Casimir inequalities for a spin-½ Heisenberg strip with three sites, one triangle and two squares per cell

Each cell n ∈ ℤ has spins aₙ, bₙ and cₙ of length ½ (ħ = 1), and

H = Σₙ [aₙ·cₙ + aₙ·aₙ₊₁ + aₙ·bₙ₊₁ + bₙ·cₙ₊₁ + cₙ·bₙ₊₁ + cₙ·aₙ₊₂].

Bound the ground-state energy per cell, e, in exact rationals by adding angular momenta.

Bounds and percentage ranges are rounded outwards (lower ends down, upper ends up). The gap and percentages come from the printed bounds.

Averaged over n, let x = ⟨aₙ·cₙ⟩, y = ⟨aₙ·aₙ₊₁⟩, z = ⟨aₙ·bₙ₊₁⟩, u = ⟨bₙ·cₙ₊₁⟩, v = ⟨cₙ·bₙ₊₁⟩ and w = ⟨cₙ·aₙ₊₂⟩, so that e = x + y + z + u + v + w. A block here is two groups of spins, with one coupling inside each and one between them. The pairs in a group of total length A add up to [A(A + 1) − Σs(s + 1)]/2, and groups of lengths A ≥ B have a scalar product in [−B(A + 1), AB]. A block's lowest level is a linear inequality on the means, and a linear program combines these.

Single bonds give x ≥ −3/4, y ≥ −3/4, z ≥ −3/4, u ≥ −3/4, v ≥ −3/4 and w ≥ −3/4, so e ≥ −3/4 − 3/4 − 3/4 − 3/4 − 3/4 − 3/4 = −9/2 = −4.5.

Blocks of three spins:
- (a₁ + c₁ + b₂)² ≥ 3/4 (spin ½ or more) puts its three pairs' sum at or above (3/4 − 3×3/4)/2, so x + z + v ≥ −3/4 (the last optimum had −9/4).
- a₂·(a₁ + a₃) ≥ −½×(1 + 1), so y ≥ −1/2 (was −3/4).
- c₂·(b₁ + a₄) ≥ −½×(1 + 1), so u + w ≥ −1 (was −3/2).
Then e = (x + z + v) + y + (u + w) ≥ −3/4 − 1/2 − 1 = −9/4 = −2.25. An optimal point is x = −1/2, y = −1/2, z = 1/4, u = −1/2, v = −1/2, w = −1/2. Such blocks of four, five or six gain nothing in x, y, z, u, v and w alone.

Bring in the uncoupled p = ⟨bₙ·aₙ₊₁⟩ and q = ⟨bₙ·bₙ₊₂⟩, which must cancel in the end:
- With b₁ + a₂ + b₃ of length ½ or 3/2, 3 c₂·(b₁ + a₂ + b₃) + b₁·a₂ + b₁·b₃ + a₂·b₃ is at least −9/4 − 3/4 = −3 or −15/4 + 3/4 = −3, so 3x + z + 3u + 3v + p + q ≥ −3.
- a₃·(c₁ + a₂ + a₄ + b₄) ≥ −½×(2 + 1), so 2y + z + w ≥ −3/2.
- a₃·(c₁ + a₂ + a₄) ≥ −½×(3/2 + 1), so 2y + w ≥ −5/4 (was −3/2).
- With a₂ + b₃ of length 0 or 1, −2 b₁·(a₂ + b₃) + a₂·b₃ is at least 0 − 3/4 = −3/4 or −1 + 1/4 = −3/4, so z − 2p − 2q ≥ −3/4.
Then e = (1/6)(3x + z + 3u + 3v + p + q) + (1/2)(x + z + v) + (1/4)(2y + z + w) + (1/4)(2y + w) + (1/12)(z − 2p − 2q) + (1/2)(u + w) ≥ −1/2 − 3/8 − 3/8 − 5/16 − 1/16 − 1/2 = −17/8 = −2.125. An optimal point is x = −1/4, y = −3/8, z = −1/4, u = −1/2, v = −1/4, w = −1/2, p = 1/4, q = 0.

Bring in the uncoupled r = ⟨aₙ·aₙ₊₂⟩ and t = ⟨bₙ·aₙ₊₃⟩, which must cancel in the end:
- With b₁ + a₂ + b₃ + a₄ of length 0, 1 or 2, 4 c₂·(b₁ + a₂ + b₃ + a₄) + b₁·a₂ + b₁·b₃ + b₁·a₄ + a₂·b₃ + a₂·a₄ + b₃·a₄ is at least 0 − 3/2 = −3/2, −4 − 1/2 = −9/2 or −6 + 3/2 = −9/2, so 4x + z + 4u + 4v + 4w + 2p + q + r + t ≥ −9/2.
- With a₁ + b₂ of length 0 or 1, −2 a₃·(a₁ + b₂) + a₁·b₂ is at least 0 − 3/4 = −3/4 or −1 + 1/4 = −3/4, so z − 2p − 2r ≥ −3/4.
- b₁·a₄ ≤ ½×½, so t ≤ 1/4.
Then e = (1/8)(4x + z + 4u + 4v + 4w + 2p + q + r + t) + (1/6)(3x + z + 3u + 3v + p + q) + (1/2)(2y + z + w) + (7/48)(z − 2p − 2q) + (1/16)(z − 2p − 2r) − (1/8)t ≥ −9/16 − 1/2 − 3/4 − 7/64 − 3/64 − 1/32 = −2. An optimal point is x = −1/20, y = −9/20, z = −7/20, u = −13/20, v = −1/4, w = −1/4, p = 1/20, q = 3/20, r = 3/20, t = 1/4.

All two-group blocks of up to six among nine consecutive spins (ordered a₁, b₁, c₁, a₂, …), with 24 unknowns, give e ≥ −1.9167 from 22 inequalities, a separate certificate that is not printed. The uncoupled p, q, r and t were picked with hindsight, by trying subsets of the means in this program's certificate.

From above, take products of blocks in which two groups at full length are coupled to their least total spin. The projection theorem gives the moments, and a bond between blocks has their product. Periods of 1, 2 and 3 cells were searched.
- Single spins, repeated every two cells: point a₁, b₂, c₂ up and b₁, c₁, a₂ down. Then x = −1/4, y = −1/4, z = 1/4, u = −1/4, v = −1/4 and w = −1/4, so e ≤ −1.
- Pairs, repeated every two cells: couple a₁ with a₂ to a singlet, so that ⟨a₁·a₂⟩ = −3/4; likewise c₁ with b₂; likewise c₂ with b₃. Then x = 0, y = (−3/4 + 0)/2 = −3/8, z = 0, u = 0, v = −3/4 and w = 0, so e ≤ −9/8 = −1.125.
- Up to four spins, repeated every three cells: couple a₁ + a₃ (spin 1) with c₁ + a₂ (spin 1) to a singlet, so that, for example, ⟨a₁·c₁⟩ = −1/2; couple b₂ + b₄ (spin 1) with c₃ to total spin ½, pointing up, so that, for example, ⟨b₂·c₃⟩ = −1/2, ⟨bᶻ₂⟩ = 1/3 and ⟨cᶻ₃⟩ = −1/6; couple c₂ with b₃ to a singlet, so that ⟨c₂·b₃⟩ = −3/4. Then x = (−1/2 + 2×0)/3 = −1/6, y = (−2×1/2 + 0)/3 = −1/3, z = 0, u = (2×0 − 1/2)/3 = −1/6, v = (0 − 3/4 − 1/2)/3 = −5/12 and w = (−1/2 + 2×0)/3 = −1/6, so e ≤ −5/4 = −1.25.

Numerically, locally translation-invariant density matrices on 11 spins certify e ≥ −1.750 (0.9 s for the best cluster tried), and a matrix-product state of bond dimension 32 certifies e ≤ −1.622 (3 s). The gap between the rational bounds −1.9167 (from all two-group blocks) and −5/4 is 0.6667, about 41% of |e| ≈ 1.622. By the numerical bounds, the rational lower bound's own error is 25 to 45% of that gap.

The matrix-product state has x = −0.194, y = −0.328, z = −0.075, u = −0.471, v = −0.243, w = −0.311, p = 0.137, q = 0.130, r = 0.129 and t = 0.183 (uncertified). Its excess over −2, which includes its own error, is the sum of each inequality's slack times its multiplier:

inequality | slack | multiplier | product
4x + z + 4u + 4v + 4w + 2p + q + r + t ≥ −9/2 | 0.265 | 1/8 | 0.033
3x + z + 3u + 3v + p + q ≥ −3 | 0.468 | 1/6 | 0.078
2y + z + w ≥ −3/2 | 0.458 | 1/2 | 0.229
z − 2p − 2q ≥ −3/4 | 0.141 | 7/48 | 0.021
z − 2p − 2r ≥ −3/4 | 0.143 | 1/16 | 0.009
t ≤ 1/4 | 0.067 | 1/8 | 0.008

These products, from the rounded means, add up to 0.378.

With coupling J on the w bonds, e = x + y + z + u + v + Jw. Leaving out the uncoupled pairs, the inequalities above give:

J | optimal x, y, z, u, v, w | e ≥
0 to 3/2 | −1/4, −1/2, −1/4, −3/4, −1/4, −1/4 | −2 − (1/4)J
3/2 to 4 | −1/4, −1/4, −1/4, −1/4, −1/4, −3/4 | −5/4 − (3/4)J